Order of two Bloch levels at k = (1, 0, −1/2) in a base-centred monoclinic lattice with space group C2/m

A particle in the infinite continuum has H = −∇² + V, with

V = 0.8 C₁ + 0.3 C₂
C₁ = cos x cos y
C₂ = cos(2x − z)

The coordinates are the phases bᵢ·r of the conventional cell's reciprocal basis, so ∇² = ∂x² + 0.5∂x∂z + 1.25∂y² + 1.5∂z², with energies in units of ħ²b₁²/2m. Reciprocal vectors G = (h, j, l) have integer entries with h + j even, and |G|² = h² + 0.5hl + 1.25j² + 1.5l².

At Bloch vector k = (1, 0, −1/2), sector A is odd under (x, y, z) → (−x, −y, −z) and (−x, y, −z). Sector B is even under (x, −y, z) and (−x, −y, −z). Bound their lowest levels, E_A and E_B, and Δ = E_B − E_A.

Bounds are rounded outwards (lower ones down, upper ones up). Percentages, and bounds on Δ for this V, come from the printed numbers.

Term by term, V ≥ v = −(0.8×1 + 0.3×1) = −1.1.

Sector A has symmetrized waves of kinetic energy 1.125, 1.625, 1.625, …, of which eight are needed.

function | kinetic energy t | mean square
f₁ = sin(x − z/2) | 1.125 | 1/2
f₂ = sin(x + z/2) | 1.625 | 1/2
f₃ = cos y sin(z/2) | 1.625 | 1/4
f₄ = sin(2x − z/2) cos y | 5.125 | 1/4
f₅ = sin(x − z/2) cos 2y | 6.125 | 1/4
f₆ = sin(x + z/2) cos 2y | 6.625 | 1/4
f₇ = sin(2x − 3z/2) cos y | 7.125 | 1/4
f₈ = sin(3x − 3z/2) | 10.125 | 1/2

C₁f₁ = −(1/2) f₃ + (1/2) f₄
C₂f₁ = −(1/2) f₁ + (1/2) f₈
Vf₁ = −0.15 f₁ − 0.4 f₃ + 0.4 f₄ + 0.15 f₈
C₁f₃ = −(1/4) f₁ + (1/4) f₂ − (1/4) f₅ + (1/4) f₆
C₂f₃ = (1/2) f₄ − (1/2) f₇
Vf₃ = −0.2 f₁ + 0.2 f₂ + 0.15 f₄ − 0.2 f₅ + 0.2 f₆ − 0.15 f₇

So f₁ has energy θ = 1.125 − 0.15 = 0.975, and squared couplings (after normalization) w₃ = 0.4²/2 = 0.08, w₄ = 0.4²/2 = 0.08 and w₈ = 0.15² = 0.0225. Orthogonal to f₁ and f₃, H ≥ t + v ≥ 1.625 − 1.1 = 0.525. So E = 0.443 is a lower bound if the Schur complement of H − E on f₁ and f₃ is nonnegative. Each other function lowers that by at most the product of its couplings over t + v − E, which leaves 1/2 × [[a, b], [b, c]], with
a = 0.532 − 0.08/3.582 − 0.0225/8.582 ≥ 0.507
c = 0.591 − 0.04/0.082 − 0.01125/3.582 − 0.02/4.582 − 0.02/5.082 − 0.01125/5.582 ≥ 0.0897
|b| = |−0.2 − 0.03/3.582| ≤ 0.2084
As a > 0 and ac ≥ b², E_A ≥ 0.443. From above, f₁ + u f₃ has energy (0.975 − 0.4 u + 0.8125 u²)/(1 + 0.5 u²), and u = 0.53 gives E_A ≤ 0.870.

Sector B starts at t = 1.125, 1.625, 1.625, …, of which eight are needed.

function | t | mean square
g₁ = cos(x − z/2) | 1.125 | 1/2
g₂ = cos(x + z/2) | 1.625 | 1/2
g₃ = cos y cos(z/2) | 1.625 | 1/4
g₄ = cos(2x − z/2) cos y | 5.125 | 1/4
g₅ = cos(x − z/2) cos 2y | 6.125 | 1/4
g₆ = cos(x + z/2) cos 2y | 6.625 | 1/4
g₇ = cos(2x − 3z/2) cos y | 7.125 | 1/4
g₈ = cos(3x − 3z/2) | 10.125 | 1/2

C₁g₁ = (1/2) g₃ + (1/2) g₄
C₂g₁ = (1/2) g₁ + (1/2) g₈
Vg₁ = 0.15 g₁ + 0.4 g₃ + 0.4 g₄ + 0.15 g₈
C₁g₃ = (1/4) g₁ + (1/4) g₂ + (1/4) g₅ + (1/4) g₆
C₂g₃ = (1/2) g₄ + (1/2) g₇
Vg₃ = 0.2 g₁ + 0.2 g₂ + 0.15 g₄ + 0.2 g₅ + 0.2 g₆ + 0.15 g₇

Here θ = 1.125 + 0.15 = 1.275, and w₃ = 0.4²/2 = 0.08, w₄ = 0.4²/2 = 0.08 and w₈ = 0.15² = 0.0225. Keeping g₁ and g₃, with E = 0.449 below 1.625 − 1.1:
a = 0.826 − 0.08/3.576 − 0.0225/8.576 ≥ 0.801
c = 0.588 − 0.04/0.076 − 0.01125/3.576 − 0.02/4.576 − 0.02/5.076 − 0.01125/5.576 ≥ 0.0482
|b| = |0.2 − 0.03/3.576| ≤ 0.1917
As a > 0 and ac ≥ b², E_B ≥ 0.449. From above, g₁ + u g₃ has energy (1.275 + 0.4 u + 0.8125 u²)/(1 + 0.5 u²), and u = −0.79 gives E_B ≤ 1.118.

So far −0.421 ≤ Δ ≤ 0.675, which leaves the order open. Now let P project on a sector's n functions of least kinetic energy, listed above or not. Ritz's upper bound ignores the rest. Schur's lower bound keeps the couplings to them, but lowers V to −1.1 among them. Aronszajn's lowers W = V + 1.1 ≥ 0 to WP(PWP)⁻¹PW, and also bounds the second level, which Temple's inequality needs.

sector | n | Ritz (upper) | Schur | Aronszajn | Temple | (upper − best lower)/splitting | time
A | 1 | 0.98 | 0.38 | 0.45 | no bound | 225% | 4 ms
A | 3 | 0.855 | 0.817 | 0.819 | 0.598 | 15% | 5 ms
A | 7 | 0.8316 | 0.8244 | 0.8247 | 0.7593 | 2.9% | 7 ms
A | 18 | 0.825544 | 0.825494 | 0.825495 | 0.824432 | 0.021% | 7 ms
A | 41 | 0.82549838 | 0.82549798 | 0.82549799 | 0.82548234 | 0.00017% | 10 ms
B | 1 | 1.28 | 0.42 | 0.48 | no bound | 339% | 4 ms
B | 3 | 1.077 | 1.057 | 1.058 | 0.866 | 8.0% | 6 ms
B | 7 | 1.071 | 1.059 | 1.059 | 0.925 | 5.1% | 6 ms
B | 18 | 1.061582 | 1.061558 | 1.061558 | 1.060817 | 0.010% | 4 ms
B | 41 | 1.06156067 | 1.06156021 | 1.06156021 | 1.06153465 | 0.00019% | 8 ms

Hence 0.23606183 ≤ Δ ≤ 0.23606268, and A is lower. Among all the levels at this k (uncertified), E_A is band 1 and E_B is band 2.

First-order perturbation theory gives Δ = 0.3. Second order gives 0.975 − 0.08/0.5 − 0.08/4 − 0.0225/9 ≈ 0.793 for A, which is provably too low, by about 14% of |Δ|. For B it gives 1.275 − 0.08/0.5 − 0.08/4 − 0.0225/9 ≈ 1.093, which is provably too high, by about 13% of |Δ|.

With λV in place of V, second order predicts Δ ≈ 0.3 λ.

λ | predicted | certified Δ
−1 | −0.300 | [−0.237, −0.236]
0.25 | 0.0750 | [0.0738, 0.0739]
0.5 | 0.150 | [0.140, 0.141]
1 | 0.300 | [0.236, 0.237]
2 | 0.600 | [0.357, 0.358]
4 | 1.20 | [0.615, 0.616]